Casimir bounds for Mn₅ as a bow tie

Site 1 is Mn⁴⁺ (s = 3/2); sites 2, 3, 4, 5 are Mn³⁺ (s = 2). H = Σ J Sᵢ·Sⱼ over 6 bonds (model values, cm⁻¹):
J = 20 on 1–2, 1–3, 1–4, 1–5
J = 4 on 2–3, 4–5
Bound E₀, the lowest of its 2500 energies, by splitting H into solvable pieces.

Bounds are rounded outwards (lower ones down, upper ones up). Gaps come from the printed bounds.

If H is a sum of pieces, E₀ is at least the sum of their lowest eigenvalues. S(A) sums the spins on the sites A, so S(A)² = Σ s(s+1) + 2Σ Sᵢ·Sⱼ. Two such spins of sizes a and b, coupled to c (written a ⊗ b → c), have S(A)·S(B) = [c(c+1) − a(a+1) − b(b+1)]/2. Images are under the 8 symmetries generated by (4 5), (2 3) and (2 4)(3 5).

Minimizing each bond, E₀ ≥ −4×20×(3/2)×(2 + 1) − 2×4×2×(2 + 1) = −408. That would need S₁·S(2,3,4,5) = −4×4.5 = −18, below its minimum −13.5.

A star is a site with some of its neighbours. A linear program shares the couplings among stars:
  18 S₁·S(2,3,4,5) ≥ −18×(3/2)×(8 + 1) = −243
  2 S₂·S(1,3) ≥ −2×2×(7/2 + 1) = −18; likewise S₃·S(1,2), S₄·S(1,5) and S₅·S(1,4)
Pairs in several pieces get their full J: 18 + 2 = 20 on 1–2; 2×2 = 4 on 2–3 (and pairs equivalent by symmetry). So E₀ ≥ −243 − 4×18 = −315. No weights do better: ⟨Sᵢ·Sⱼ⟩ = −3.375 on 1–2, 1–3, 1–4, 1–5; −5.625 on 2–3, 4–5 obeys all such inequalities at this energy. But it makes S(1,2,3)² = 15.75 + 2×(−2×3.375 − 5.625) = −9, below its minimum 0.75.

Adding triangles:
  16 S₁·S(2,3,4,5) ≥ −16×(3/2)×(8 + 1) = −216
  2 S(1,2,3)² ≥ 2×(1/2)×(3/2) = 1.5; likewise S(1,4,5)²
Pairs in several pieces get their full J: 16 + 4 = 20 on 1–2 (and pairs equivalent by symmetry). Subtract the squares' s(s+1) terms, 4×3.75 + 8×6 = 63. So E₀ ≥ −216 + 2×1.5 − 63 = −276.

S(A)², S(B)² and S(A)·S(B) commute, so mixed pieces are solvable too, bonded or not:
  20 S₁·S(2,3,4,5) + 1.2 S(2,3,4,5)² is least at 3/2 ⊗ 8 → 13/2: 20×(−13.5) + 1.2×72 = −183.6
  −2.4 S(2,3)·S(4,5) + 0.8 S(2,3)² + 0.8 S(4,5)² is least at 4 ⊗ 4 → 8: −2.4×16 + 0.8×20 + 0.8×20 = −6.4
Pairs in several pieces get their full J: 2.4 + 1.6 = 4 on 2–3; 2.4 − 2.4 = 0 on 2–4. Subtract the squares' s(s+1) terms, 8×6 = 48. So E₀ ≥ −183.6 − 6.4 − 48 = −238.

Any state's mean energy bounds E₀ from above. A collinear state with 2, 3, 4, 5 down frustrates 2–3, 4–5 and gives −4×60 + 2×16 = −208. In a coupled state Sᵢ acts as gᵢS(A) (projection theorem), with g = 1 at first. Joining A to B adds the energy K times the product S(A)·S(B), where K = Σ J gᵢgⱼ over the bonds between them:
  Align S(2,3,4,5) to 8: g = 1/4, inner bonds 2×4×4 = 32.
  S₁ with S(2,3,4,5), 3/2 ⊗ 8 → 13/2: product (48.75 − 3.75 − 72)/2 = −13.5, K = 4×20×(1/4) = 20, energy −270.
So E₀ ≤ 32 − 270 = −238, with S = 13/2.

method | certified E₀ | relative gap to −238.00
6 bonds | ≥ −408.00 | 71%
+ 15 stars | ≥ −315.00 | 32%
+ 2 triangles | ≥ −276.00 | 16%
2 pieces as above | ≥ −238.00 | 0
SDP, ⟨O†O⟩ ≥ 0 for O linear in the spins (3 moments, <0.1 s) | ≥ −331.48 | 39%
SDP, O quadratic (16 moments, <0.1 s) | ≥ −238.0001 | <0.001%
collinear | ≤ −208.00 | 13%
coupled | ≤ −238.00 | 0

The bounds meet: E₀ = −238 cm⁻¹ exactly, and the coupled state minimizes every piece of the last split at once.